Bounding an observable with 2-RDM conditions: 8 electrons in 7 orbitals of [H···H···SiH₃]⁻ with H1 0.82 Å from H2 and 2.16 Å from Si

The reacting complex [H···H···SiH₃]⁻, with H1 0.82 Å from H2 and 2.16 Å from Si, in a straight line. Bond lengths in Å: Si–H4, Si–H6 1.46. We keep 8 electrons in 7 atom-centred combinations of RHF/def2-SVP orbitals, and freeze the other 12. They are 1 = sp(Si→H6), 2 = s(H6), 3 = sp(Si→H4), 4 = s(H4), 5 = sp(Si), 6 = s(H1), 7 = s(H2).

H = Σ h_pq E_pq + ½ Σ (pq|rs)(E_pq E_rs − δ_qr E_ps), where E_pq = a_p†a_q + b_p†b_q, and a and b annihilate up and down electrons. Our bounds are for this finite model, defined by these rounded integrals, with h_pq = h_qp, (pq|rs) = (qp|rs) = (rs|pq) and all others zero. Repulsion integrals under 5 were replaced by their mean field. All energies are in millihartree.
h11 = −2019, h22 = −1988, h33 = −2019, h44 = −1988, h55 = −2089, h66 = −2025, h77 = −1698, h12 = −295, h13 = −99, h14 = −13, h15 = −119, h16 = 15, h17 = 2, h23 = −13, h24 = −9, h25 = −46, h26 = −5, h27 = −4, h34 = −295, h35 = −119, h36 = 15, h37 = 2, h45 = −46, h46 = −5, h47 = −4, h56 = −144, h57 = 35, h67 = −312
(11|11) = 446, (11|22) = 384, (11|33) = 379, (11|44) = 284, (11|55) = 354, (11|66) = 224, (11|77) = 159, (22|22) = 767, (22|33) = 284, (22|44) = 214, (22|55) = 270, (22|66) = 180, (22|77) = 136, (33|33) = 446, (33|44) = 383, (33|55) = 354, (33|66) = 224, (33|77) = 159, (44|44) = 767, (44|55) = 269, (44|66) = 180, (44|77) = 136, (55|55) = 430, (55|66) = 318, (55|77) = 205, (66|66) = 824, (66|77) = 459, (77|77) = 730
(12|12) = 14, (13|13) = 46, (14|14) = 5, (15|15) = 40, (23|23) = 5, (25|25) = 5, (34|34) = 14, (35|35) = 40, (45|45) = 5, (56|56) = 7, (67|67) = 12
(11|12) = 19, (11|13) = 26, (11|15) = 29, (11|34) = −5, (11|45) = 5, (11|56) = −7, (11|57) = 5, (22|12) = 19, (22|13) = 24, (22|15) = 32, (22|23) = −18, (22|25) = −23, (22|34) = −9, (22|35) = −13, (22|45) = 5, (22|56) = −6, (33|12) = −5, (33|13) = 26, (33|25) = 5, (33|34) = 19, (33|35) = 29, (33|56) = −7, (33|57) = 5, (44|12) = −9, (44|13) = 24, (44|14) = −18, (44|15) = −13, (44|25) = 5, (44|34) = 19, (44|35) = 32, (44|45) = −23, (44|56) = −6, (55|12) = −7, (55|13) = −12, (55|15) = 22, (55|25) = 7, (55|34) = −7, (55|35) = 22, (55|45) = 7, (55|56) = 6, (55|67) = −6, (66|12) = −7, (66|13) = −15, (66|15) = 10, (66|16) = −10, (66|25) = 7, (66|34) = −7, (66|35) = 10, (66|36) = −10, (66|45) = 7, (66|56) = −7, (77|13) = −9, (77|15) = 5, (77|16) = −6, (77|35) = 5, (77|36) = −6, (77|56) = −7, (77|57) = 12
(12|13) = 6, (12|15) = 7, (12|35) = −7, (13|25) = −6, (13|34) = 6, (13|45) = −6, (14|35) = −6, (15|23) = −6, (15|25) = −5, (15|34) = −7, (15|35) = −9, (34|35) = 7, (35|45) = −5

We want two-sided bounds on A = d6, the probability that s(H1) is doubly occupied, in the lowest singlet. Which conditions matter for it? The variational 2-RDM (two-electron reduced density matrix) lower bound, or bootstrap, is a semidefinite program. Its unknowns are the one- and two-body moments (expectation values), and it minimizes ⟨H⟩ under conditions that the true state meets. The moments that it finds, the minimizer, need not be those of any state. They can be taken real, and averaged over spin rotations. We start with the sum rules ⟨N⟩ = 8, ⟨E_pq N⟩ = 8⟨E_pq⟩ and ⟨S²⟩ = 0, and with ⟨O†O⟩ ≥ 0 for every O that removes two electrons (the P condition), adds two (Q) or moves one (G). To bound A, we minimize ⟨A⟩ or ⟨−A⟩ instead, with the ceiling ⟨H⟩ ≤ −9923.64, which is just above the energy of the trial state. At each step we try further conditions, going on to larger ones, up to a limit, if none gains much. We shortlist them by their results, and from that list keep the cheapest that narrows the range at least half as much as the best. Tables also give the gain in the energy bound.

For orbital 1, say, α1 = a1†a1, β1 = b1†b1, α1′ = 1 − α1, n1 = E11, m1 = 2 − n1, q1 = n1 − 1, S1 is its spin, and z1, s1 and d1 project on zero, single and double occupation. A configuration lists the number of electrons in each orbital. We compare with a trial state, here the lowest singlet eigenvector, at −9923.644. Its main configurations, with their weights rounded down, are 1111211 15.5%, 1102211 8.3%, 0211211 8.3%, 1111202 7.7%, 0202211 4.4%, 1102202 4.0%. Numbers are computed in floating point unless they are called proved. Proved bounds are rounded outwards. Unproved energies and gains can be off by 1 in their last digit, as we round them so that they add up. Working uses the printed numbers, an expectation value given without working uses the unrounded moments, and a 0 may be a small number rounded.

The trial state has ⟨A⟩ = 0.1783. Adding λA to H, made Hermitian, would change its energy by λ⟨A⟩ − ½χλ² to second order, with χ = 0.284 per hartree. So actual states with a small extra energy g can shift ⟨A⟩ by about √(2χg). P, Q and G bound the energy by −9926.322, which is g = 2.682 below the ceiling, and that suggests a range of ±0.0390. Diagonalizing H + λA for all λ shows that actual singlet states within that g shift it by −0.0373 and +0.0407 at most.

Step 1. The range is 0.1409 to 0.2184, a width of 0.0775. We always look at the end that is further from the trial state's value. Here that is the upper end, the minimizer of ⟨−A⟩. We show a few of the moments, rounded, in units of 10⁻⁴. We mostly pick ones that differ a lot from the trial state's, or that A or a test below depends on.
moment | meaning | trial state | minimizer
d6 | s(H1) doubly occupied | 1783 | 2184
q6 | excess electrons in s(H1) | −598 | 46
q7 | excess electrons in s(H2) | 2404 | 2000
S1·S3 | spin correlation of sp(Si→H6) and sp(Si→H4) | 53 | 148
S5·S7 | spin correlation of sp(Si) and s(H2) | −555 | −716
E65 | an electron from sp(Si) to s(H1) | 4333 | 4467
E75 | an electron from sp(Si) to s(H2) | −3629 | −3937
Against the trial state, the minimizer changes the terms of H that move no electrons by +8.86. Among the others, it saves most on moving an electron from sp(Si) to s(H1) (−4.77), then an electron from sp(Si) to s(H2) (−2.79).

In the first two steps we search separately for broken equations ⟨[H, E_pq]⟩ = 0, and may reserve a numbered test for one of them, even if other kinds of test promise more. To find the other numbered tests, we scan thousands of simple inequalities at the minimizer, and pick a few that it breaks, favouring short ones with a large estimated gain. For contrast, we sometimes add one that it meets.

(1) An eigenstate's energy doesn't change to first order when s(H1) is rotated into s(H2), so ⟨[H, E76]⟩ = 0. We write out the commutator's largest terms, with the moments as plain numbers, and add the others last.
⟨[H, E76]⟩ = ⟨−451 E76 + 341 E76m6 + 247 E76n7 + 171 E75 + 324 q7 + 57 E65 + 113 E76m5 + …⟩ = −451(0.8767) + 341(0.4466) + 247(0.5449) + 171(−0.3937) + 324(0.2) + 57(0.4467) + 113(0.0964) + 19.97 ≈ −54.71, which is impossible.

Erdahl's T1 condition is ⟨O†O + OO†⟩ ≥ 0 for any sum O of products of three annihilators. The three-body terms cancel. T2 is like T1, but for products of a creator followed by two annihilators. Braces limit O to some orbitals. Three sets in braces give the orbitals for each of O's three factors. We can ask that a few orbitals have a positive reduced density matrix, with only the electron numbers and spins that the other orbitals can complete. Its higher moments are new unknowns, shared with any other condition on those orbitals. The Brillouin conditions are ⟨[H, E_pq]⟩ = 0, which holds in any eigenstate.
A condition's cost is its number of Lagrange multipliers: one for an equation or inequality, and r(r + 1)/2 for each spin block with r rows, which makes 3724 for P, Q and G.
To search for good orbitals for a type of condition, we estimate the gains of many choices for the end that we look at, solve with up to three of the most promising, and list the best for that end. Other candidates may just take the orbitals of a numbered test. In all we solve with 12 conditions, and list 6.
condition | cost | energy gain | least ⟨A⟩ | greatest ⟨A⟩ | width
(1) alone | 1 | 0.000 | 0.1547 | 0.2033 | 0.0486
Brillouin conditions | 21 | 0.000 | 0.1612 | 0.1956 | 0.0344
T2 on {1,2} | 39 | 0.000 | 0.1409 | 0.2184 | 0.0775
T1 on {1,4}{2,3}{1,2,3,4} | 146 | 0.245 | 0.1424 | 0.2163 | 0.0739
density matrices of {1,2,3}, {1,3,4} and {5,6,7} | 315 | 0.448 | 0.1444 | 0.2155 | 0.0711
T2 on {1,3}†{1,2,3}{1,3,4} | 484 | 0.203 | 0.1422 | 0.2168 | 0.0746
The Brillouin conditions close 0% of the energy gap, but 56% of the range. We keep (1) alone.

Step 2. We look at the upper end, the minimizer of ⟨−A⟩.
moment | meaning | trial state | minimizer
d6 | s(H1) doubly occupied | 1783 | 2033
S5·S7 | spin correlation of sp(Si) and s(H2) | −555 | −745
S6·S7 | spin correlation of s(H1) and s(H2) | −3646 | −3325
E65 | an electron from sp(Si) to s(H1) | 4333 | 4716
E65n6 | an electron from sp(Si) to s(H1), times electrons in s(H1) | 2192 | 2430

(2) An eigenstate's energy doesn't change to first order when s(H1) is rotated into sp(Si), so ⟨[H, E56]⟩ = 0.
⟨[H, E56]⟩ = ⟨171 + 318 E75 − 492 E65n6 + 219 E65 − 254 E65q7 + 45 E76 − 171.5 m5 + …⟩ = 171 + 318(−0.3888) − 492(0.243) + 219(0.4716) − 254(0.2618) + 45(0.8645) − 171.5(0.2219) + 8.26 ≈ −26.3, which is impossible.

T2′ extends T2 by letting each of its two squares add its own single annihilators, on any of the same orbitals, to O. Doublet or quartet limits O to that spin. A triangle inequality says that the probabilities of an occupation pattern on three spin orbitals and of its opposite have a nonnegative sum.
We solve with 13 conditions, and list 7.
condition | cost | energy gain | least ⟨A⟩ | greatest ⟨A⟩ | width
(2) alone | 1 | 0.000 | 0.1582 | 0.1988 | 0.0406
Brillouin conditions | 21 | 0.000 | 0.1612 | 0.1956 | 0.0344
T2 on {1,3}†{1,3}{2,4} | 172 | 0.041 | 0.1548 | 0.2030 | 0.0482
quartet T2 on {1,2,3,4} | 300 | 0.451 | 0.1566 | 0.2009 | 0.0443
quartet T2 on {1,2,3,4,5,7}†{1,3,4}{2,3,4} | 666 | 0.600 | 0.1571 | 0.1999 | 0.0428
T2′ on {2,3,4}†{1,2,3}{1,2,3} | 675 | 0.172 | 0.1553 | 0.2024 | 0.0471
all triangle inequalities | 728 | 0.000 | 0.1547 | 0.2033 | 0.0486
We keep (2) alone.

Step 3. We look at the upper end, the minimizer of ⟨−A⟩.
moment | meaning | trial state | minimizer
d6 | s(H1) doubly occupied | 1783 | 1988
S1·S3 | spin correlation of sp(Si→H6) and sp(Si→H4) | 53 | 145
S6·S7 | spin correlation of s(H1) and s(H2) | −3646 | −3397
E65 | an electron from sp(Si) to s(H1) | 4333 | 4406
E76 | an electron from s(H1) to s(H2) | 8767 | 8813

We solve with 9 conditions, and list 4.
condition | cost | energy gain | least ⟨A⟩ | greatest ⟨A⟩ | width
Brillouin conditions | 21 | 0.000 | 0.1612 | 0.1956 | 0.0344
quartet T2 on {1,2,3}†{1,2,3,4}{2,3,4,5} | 465 | 0.436 | 0.1598 | 0.1968 | 0.0370
T2′ on {1,2,3} | 606 | 0.028 | 0.1583 | 0.1986 | 0.0403
T1 on {1,2,3,4,5} | 875 | 0.877 | 0.1614 | 0.1945 | 0.0331
We keep the Brillouin conditions.

Step 4. We look at the upper end, the minimizer of ⟨−A⟩.
moment | meaning | trial state | minimizer
d6 | s(H1) doubly occupied | 1783 | 1956
S1·S2 | spin correlation of sp(Si→H6) and s(H6) | −4234 | −4242
S1·S3 | spin correlation of sp(Si→H6) and sp(Si→H4) | 53 | 150
S6·S7 | spin correlation of s(H1) and s(H2) | −3646 | −3367
E65 | an electron from sp(Si) to s(H1) | 4333 | 4439

(3) This tests the amplitude for moving an electron from s(H6) to sp(Si→H4) with the T2 operators u = b1†a1a2, v = b4†a3a4 and w = b3†a2a3, writing (u,v) for ⟨u†v + vu†⟩.
(u,u) = ⟨α1β1′α2 + α1′β1α2′⟩ = ⟨½ s1 + ⅔ S1·S2⟩ = ½(5672) + ⅔(−4242) = 8
(v,v) = ⟨α3α4β4′ + α3′α4′β4⟩ = ⟨½ s4 + ⅔ S3·S4⟩ = ½(5714) + ⅔(−4241) ≈ 29.7
(w,w) = ⟨α2α3β3′ + α2′α3′β3⟩ = ⟨½ s3 + ⅔ S2·S3⟩ = ½(5671) + ⅔(−157) ≈ 2731
(u,v) = 0
(u,w) = ⟨a1†b3†b1a3⟩ = ⟨−⅔ S1·S3⟩ = −⅔(150) = −100
(v,w) = ⟨a4†b3†b4a2⟩ = ⟨⅙ E32 + ⅙ E32q4 + ⅓ E42E34⟩ = ⅙(124) + ⅙(224) + ⅓(−863) ≈ −230
For O = 11u + 8v + w, (O,O) = 121(8) + 64(29.7) + 2731 + 176(0) + 22(−100) + 16(−230) ≈ −280, which is impossible. The trial state gives 1447.

(4) X = m5 − q6 − q7, or 4 less the electrons in sp(Si), s(H1) and s(H2), takes integer values, so X² ≥ X.
⟨X⟩ = ⟨m5 − q6 − q7⟩ = 1942 − (−589) − 2481 = 50
⟨X²⟩ = ⟨2 + m5 + 2 z5 − s6 − s7 − 2 m5q6 − 2 m5q7 + 2 q6q7⟩ = 20000 + 1942 + 2(57) − 5500 − 5330 − 2(904) − 2(1062) + 2(−3606) = 82
⟨½X(X − 1)⟩ = ½(82) − ½(50) = 16, so it holds. The trial state gives 27.4.

We solve with 14 conditions, and list 9.
condition | cost | energy gain | least ⟨A⟩ | greatest ⟨A⟩ | width
(3) with any coefficients | 6 | 0.005 | 0.1612 | 0.1955 | 0.0343
(4) for every choice of orbitals | 35 | 0.000 | 0.1612 | 0.1956 | 0.0344
T1 on {1,2,3,4} | 220 | 0.301 | 0.1620 | 0.1943 | 0.0323
quartet T1 | 630 | 0.321 | 0.1621 | 0.1938 | 0.0317
quartet T2 on {1,2,3,5}†{1,3,4,5}{2,3,4,5} | 820 | 0.648 | 0.1630 | 0.1931 | 0.0301
density matrix of {1,3,4,5} | 902 | 0.909 | 0.1640 | 0.1922 | 0.0282
density matrix of {1,2,3,4} | 902 | 0.740 | 0.1635 | 0.1926 | 0.0291
quartet T2 on {1,2,3,5}†{1,3,4,5,7}{2,3,4,5,7} | 1830 | 0.808 | 0.1637 | 0.1923 | 0.0286
T1 on {1,2,3,4,5,6} | 2695 | 1.192 | 0.1653 | 0.1908 | 0.0255
We keep the density matrix of {1,3,4,5}.

Step 5. We look at the lower end, the minimizer of ⟨A⟩.
moment | meaning | trial state | minimizer
d6 | s(H1) doubly occupied | 1783 | 1640
S3·S6 | spin correlation of sp(Si→H4) and s(H1) | −13 | −79
S4·S6 | spin correlation of s(H4) and s(H1) | 9 | 72
S6·S7 | spin correlation of s(H1) and s(H2) | −3646 | −3839
E15² | a pair from sp(Si) to sp(Si→H6) | −255 | −356

(5) This tests the amplitude for moving an electron from sp(Si) to s(H1) with the T2 operators u = b5†a6a7, v = b7†a6a7 and w = b7†a5a7.
(u,u) = ⟨β5′α6α7 + β5α6′α7′⟩ = ⟨¼ − ¼ q6 − ¼ q7 + ¼ m5q6 + ¼ m5q7 + ¼ q6q7 + ⅓ S5·S6 + ⅓ S5·S7 + ⅓ S6·S7⟩ = 39
(v,v) = ⟨α6α7β7′ + α6′α7′β7⟩ = ⟨½ s7 + ⅔ S6·S7⟩ = 360
(w,w) = ⟨α5α7β7′ + α5′α7′β7⟩ = ⟨½ s7 + ⅔ S5·S7⟩ = 2566
(u,v) = ⟨b7†b5 − b7†b5α6 − b7†b5α7⟩ = ⟨⅙ E75 − ½ E75n7 − ⅓ E75q6 − ⅙ E65E76⟩ = 112
(u,w) = ⟨−a6†b7†b5a5⟩ = ⟨−½ E65E75⟩ = 320
(v,w) = ⟨a6†a5α7 − a6†a5β7⟩ = ⟨−⅙ E65 − ⅙ E65q7 − ⅓ E75E67⟩ = 951
For O = 9u + 5v − 3w, (O,O) = 81(39) + 25(360) + 9(2566) + 90(112) − 54(320) − 30(951) = −477, which is impossible. The trial state gives 574.

Three-positivity is ⟨O†O⟩ ≥ 0 for every O with terms of degree one and three, with the three-body moments as new unknowns.
We solve with 18 conditions, and list 10. From a long list like this one we also drop some at random, but never the best of all for that end.
condition | cost | energy gain | least ⟨A⟩ | greatest ⟨A⟩ | width
(5) alone | 1 | 0.019 | 0.1642 | 0.1922 | 0.0280
T2 on {5,7}†{7}{5,6} | 46 | 0.030 | 0.1642 | 0.1922 | 0.0280
quartet T1 | 630 | 0.209 | 0.1647 | 0.1911 | 0.0264
T1 on {4,5,6}{2,4,5,7}{2,5,6,7} | 796 | 0.430 | 0.1663 | 0.1907 | 0.0244
three-positivity on {5,6,7} | 1094 | 0.239 | 0.1654 | 0.1916 | 0.0262
T1 on {1,2,3,5,6,7} | 2695 | 0.784 | 0.1679 | 0.1887 | 0.0208
T2′ on {1,2,3,4,5,6,7}†{6,7}{3,5,6,7} | 5481 | 0.624 | 0.1675 | 0.1901 | 0.0226
all of T1 | 6958 | 1.239 | 0.1709 | 0.1857 | 0.0148
quartet T2 on {1,2,3,5,6,7}†{1,3,4,5,6,7}{2,3,4,5,6,7} | 8001 | 1.127 | 0.1700 | 0.1867 | 0.0167
T2′ on {1,4,5,6,7} | 10455 | 0.835 | 0.1685 | 0.1888 | 0.0203
We keep T1 on {1,2,3,5,6,7}.

Step 6. We look at the upper end, the minimizer of ⟨−A⟩.
moment | meaning | trial state | minimizer
d6 | s(H1) doubly occupied | 1783 | 1887
S3·S7 | spin correlation of sp(Si→H4) and s(H2) | −9 | −65
S4·S7 | spin correlation of s(H4) and s(H2) | 5 | 59
E65 | an electron from sp(Si) to s(H1) | 4333 | 4394
E76 | an electron from s(H1) to s(H2) | 8767 | 8814

We solve with 14 conditions, and list 8.
condition | cost | energy gain | least ⟨A⟩ | greatest ⟨A⟩ | width
density matrix of {1,2,3,5} | 902 | 0.385 | 0.1699 | 0.1865 | 0.0166
three-positivity on {1,2,4} | 1094 | 0.010 | 0.1680 | 0.1887 | 0.0207
density matrices of {1,2,3,4} and {1,2,3,5} | 1804 | 0.519 | 0.1707 | 0.1853 | 0.0146
T2′ on {1,2,3,4}†{1,2,3}{1,2,3,4} | 2646 | 0.128 | 0.1687 | 0.1879 | 0.0192
T2′ on {1,2,3,5} | 2928 | 0.199 | 0.1690 | 0.1876 | 0.0186
all of T1 | 6958 | 0.455 | 0.1709 | 0.1857 | 0.0148
quartet T2 on {1,2,3,4,5,6}†{1,3,4,5,6,7}{2,3,4,5,6,7} | 8001 | 0.611 | 0.1721 | 0.1846 | 0.0125
T2′ on {1,2,3,4,7}†{1,2,3,4}{1,2,3,5} | 9403 | 0.368 | 0.1699 | 0.1864 | 0.0165
We keep the density matrix of {1,2,3,5}.

For comparison, we add whole conditions to P, Q and G in place of ours.
condition | cost | energy gap | width | width with the Brillouin conditions too
all of T1 | 6958 | 0.640 | 0.0382 | 0.0163
all of T2′ | 74781 | 0.016 | 0.0067 | 0.0028

For the conditions that we kept, the Lagrange multipliers write A and −A as constants plus terms with nonnegative expectation values (sum-of-squares certificates, too long to print). Rounding them and the trial state, checking in exact arithmetic and rounding the result outwards proves 0.1699 ≤ ⟨A⟩ ≤ 0.1865.